Making a bootstrap see the offset charge of a loop of three Josephson junctions

Superconducting islands 1 and 2 and the ground, 0, are joined by the junctions 1–0, 1–2 (flux phase π) and 2–0. A junction of the default area, 1, has capacitance C and Josephson energy 3, in units of e²/2C. H = 4(n − g)ᵀc⁻¹(n − g) + V, where c is the capacitance matrix in units of C, nⱼ = −i ∂/∂φⱼ counts Cooper pairs, with no cut-off, the offset charges are g = (0.2, 0.75), and
  V = −3 cos φ₁ − 3 cos φ₂ + 3 cos(φ₁ − φ₂).
Bound the ground energy E₀.

Bounds, including those on ε and the shift, are rounded outwards (lower ones down, upper ones up). Gaps and percentages come from the printed numbers.

Here c = [2, −1; −1, 2], so the charging energy at g = 0 is (8n₁² + 8n₁n₂ + 8n₂²)/3. With the offsets it is (400n₁² + 400n₁n₂ + 400n₂² − 460n₁ − 680n₂ + 301)/150. With uⱼ = exp(iφⱼ), n − g has the same commutators as n, so squares alone can't prove more than the ground energy at g = 0. But charges are integers, which makes each of these products P nonnegative:
  n₁(n₁ − 1), n₂(n₂ − 1), (n₁ + n₂)(n₁ + n₂ − 1), (n₁ − n₂)(n₁ − n₂ + 1)

The bound that ignores the offset is min ε, where ε is the local energy of any exp F at g = 0. Take
  F = 0.54 cos φ₁ + 0.54 cos φ₂ − 0.54 cos(φ₁ − φ₂)
  ∂₁F = −0.54 sin φ₁ + 0.54 sin(φ₁ − φ₂)
  ∂₂F = −0.54 sin φ₂ − 0.54 sin(φ₁ − φ₂)
  ε = −1.1664 − 1.1712 cos φ₁ − 1.1712 cos φ₂ + 0.3888 cos 2φ₁ + 0.3888 cos(φ₁ + φ₂) + 1.1712 cos(φ₁ − φ₂) + 0.3888 cos 2φ₂ − 0.3888 cos(2φ₁ − φ₂) − 0.3888 cos(φ₁ − 2φ₂) + 0.3888 cos(2φ₁ − 2φ₂)
A sum of squares proves ε ≥ −2.35, so E₀ ≥ −2.35. On the charge states (−1, 1), (0, 0), (0, 1), (1, 0), (1, 1),
  H = [481/150, 1.5, −1.5, 0, 0; 1.5, 301/150, −1.5, −1.5, 0; −1.5, −1.5, 0.14, 1.5, −1.5; 0, −1.5, 1.5, 241/150, −1.5; 0, 0, −1.5, −1.5, 361/150],
and the vector (0.25, 0.23, 1, −0.24, 0.3) gives E₀ ≤ −1.38.

Level L imposes ⟨O†O⟩ ≥ 0 on products of up to L of V's exponentials, or up to L − 1 and one charge, and ⟨O†PO⟩ ≥ 0 on products of up to L − 1. The duals are checked exactly. The gap is the distance to the best upper bound, relative to the shift E₀(g) − E₀(0) ≈ 0.0930.

L | free moments | lower bound without P | with P | gap | seconds
1 | 20 | −2.563 | −2.563 | 7.0 | 0.04
2 | 98 | −2.02989 | −1.96112 | 0.49 | 0.5
3 | 248 | −2.0095 | −1.9182 | 0.030 | 9

A trial state with all |nⱼ| ≤ 15 gives E₀ ≤ −1.9154. At g = 0, the last bound without P and a similar trial state put E₀(0) in [−2.0095, −2.0084], so the shift lies in [0.0902, 0.0941]. At level 2 the heaviest term with P is about 0.67 O†PO, with P = n₂(n₂ − 1) and O ≈ 1 + 0.1u₁ − 0.2u₂ − 0.1u₂⁻¹ + 0.1u₁⁻¹ + 0.1u₁u₂⁻¹ + 0.2u₁⁻¹u₂, rounded to tenths and without any smaller terms.

kept at level 2 (selected cases) | lower bound | part of the full gain
no P | −2.02989 | 0%
only ⟨P⟩ ≥ 0 | −2.02989 | 0%
only single islands' P | −1.96112 | 100%
only P = n₁(n₁ − 1) | −1.99286 | 53.8%
only P = n₂(n₂ − 1) | −1.96821 | 89.7%
only P = (n₁ + n₂)(n₁ + n₂ − 1) | −2.02962 | 0.4%
everything | −1.96112 | 100%

The last optimum without P has ⟨n⟩ = g, and its least ⟨P⟩ is ⟨n₂(n₂ − 1)⟩ = 0.0040, so ⟨P⟩ ≥ 0 by itself doesn't exclude it.

As the first offset varies, with the products P shifted to follow it:

g₁ | E₀, from level 2 and a trial state
0 | [−1.947, −1.898]
0.4 | [−1.868, −1.799]
0.6 | [−1.74, −1.60]
0.8 | [−1.832, −1.752]